A strict-correlation bound on the ground state of four electrons hopping on 10 sites in a row

A finite lattice model has four spin-polarized electrons, at most one per site. The sites are at A 0, B 1, C 2, D 3, E 4, F 5, G 6, H 7, J 8, K 9. The Coulomb pair energy 120/r is rounded to w = 120, 60, 40, 30, 24, 20, 17, 15, 13 at distances r = 1, 2, 3, 4, 5, 6, 7, 8, 9. An attraction −w to each of A, C and D (−170 on the site itself) gives the rounded site energies v = A −270, B −300, C −350, D −330, E −210, F −124, G −90, H −71, J −59, K −50. With n_i counting the particles on site i, the Hamiltonian is Ĥ = T + Σ v_i n_i + W, where W is the total repulsion and T hops with amplitude −t = −10 along the bonds AB, BC, CD, DE, EF, FG, GH, HJ, JK. E₀ is its lowest eigenvalue.

Bounds are rounded outwards (lower ones down, upper ones up). Gaps come from the printed numbers.

The pair energies are
    B   C   D   E   F   G   H   J   K
A 120  60  40  30  24  20  17  15  13
B     120  60  40  30  24  20  17  15
C         120  60  40  30  24  20  17
D             120  60  40  30  24  20
E                 120  60  40  30  24
F                     120  60  40  30
G                         120  60  40
H                             120  60
J                                 120

Upper bounds. Without hopping, a best configuration (list of occupied sites) is ABCD, with repulsion 120 + 60 + 40 + 120 + 60 + 120 = 520 and site energy −1250, so E₀ ≤ −730. A trial vector from diagonalizing 210 states gives E₀ ≤ −753.299, with ⟨n⟩ = A 0.97, B 0.07, C 0.96, D 0.98, E 0.06, F 0.15, G 0.26, H 0.29, J 0.19, K 0.06 (rounding makes them total 3.99). Gaps are relative to the 23.299 that hopping gains.

Lower bounds. For any potential u, Ĥ = (T + Σ (v_i + u_i) n_i) + (W − Σ u_i n_i). The first part describes free fermions, and is at least the sum of its lowest filled levels, which are rounded down here. The second is classical, and is at least its minimum over the 210 configurations.
1. Take u = 0. The filled levels sum to −355.811 − 327.128 − 301.032 − 266.867 = −1250.838. The classical minimum is 173, at ADGK. So E₀ ≥ −1077.838 (gap 1393%).
2. Take u = −v, which leaves bare hopping. The filled levels sum to −19.190 − 16.826 − 13.098 − 8.309 = −57.423. The classical minimum is 520 − 1250 = −730, at ABCD (tied with ACDE, ACDF, ACDG, ACDH, ACDJ and ACDK). So E₀ ≥ −787.423 (gap 146%).
3. Take the mean field of the trial occupations, Σ_{j≠i} w_ij ⟨n_j⟩, rounded and shifted: u = (18, 207, 107, 93, 153, 82, 53, 33, 18, 0). The filled levels sum to −252.777 − 250.885 − 230.184 − 91.713 = −825.559. The classical minimum is 203 − 413 = −210, at BEGK. So E₀ ≥ −1035.559 (gap 1211%).
4. Maximize over u, which is Kohn–Sham theory with the strictly correlated functional, and round: u = (154, 230, 246, 226, 156, 74, 40, 21, 9, 0). The filled levels sum to −118.845 − 115.159 − 96.791 − 68.091 = −398.886. The classical minimum is 430 − 786 = −356, at ABCE (tied with ABDE, ACDF, ACDG, ACDH, ACDJ, ACDK and BCEK). So E₀ ≥ −754.886 (gap 6.8%).

Before u is rounded, mixtures of the free ground states and of the classical minima share one density, A 0.97, B 0.11, C 0.93, D 0.96, E 0.11, F 0.19, G 0.27, H 0.26, J 0.16, K 0.05 (uncertified; rounding makes them total 4.01). The determinant of the filled levels is itself a trial state, with energy at most −752.3. The gap of 1.587 has two sources: the trial vector lies 0.458 above step 4's sum of levels and 1.129 above its classical minimum. Eight of the vector's likeliest configurations are
configuration | repulsion W | Σu | W − Σu above its minimum | probability
ACDH | 60 + 40 + 17 + 120 + 24 + 30 = 291 | 647 | 0 | 0.259
ACDG | 60 + 40 + 20 + 120 + 30 + 40 = 310 | 666 | 0 | 0.239
ACDJ | 60 + 40 + 15 + 120 + 20 + 24 = 279 | 635 | 0 | 0.176
ACDF | 60 + 40 + 24 + 120 + 40 + 60 = 344 | 700 | 0 | 0.140
ACDK | 60 + 40 + 13 + 120 + 17 + 20 = 270 | 626 | 0 | 0.056
ACDE | 60 + 40 + 30 + 120 + 60 + 120 = 430 | 782 | 4 | 0.039
ABDG | 120 + 40 + 20 + 60 + 24 + 40 = 304 | 650 | 10 | 0.011
ABDH | 120 + 40 + 17 + 60 + 20 + 30 = 287 | 631 | 12 | 0.011

Changing the hopping, with u optimized anew and each gap relative to that hopping's gain:
t | E₀ ≥, with u = 0 | E₀ ≥, best u | E₀ ≤ | gap
2 | −1077.1 | −733.926 | −733.826 | 2.6%
8 | −1077.6 | −748.98 | −747.85 | 6.3%
10 | −1077.9 | −754.886 | −753.299 | 6.8%
20 | −1080.4 | −788.81 | −784.88 | 7.2%
80 | −1190.9 | −1068.77 | −1045.65 | 7.3%
200 | −1779.2 | −1724.20 | −1688.39 | 3.7%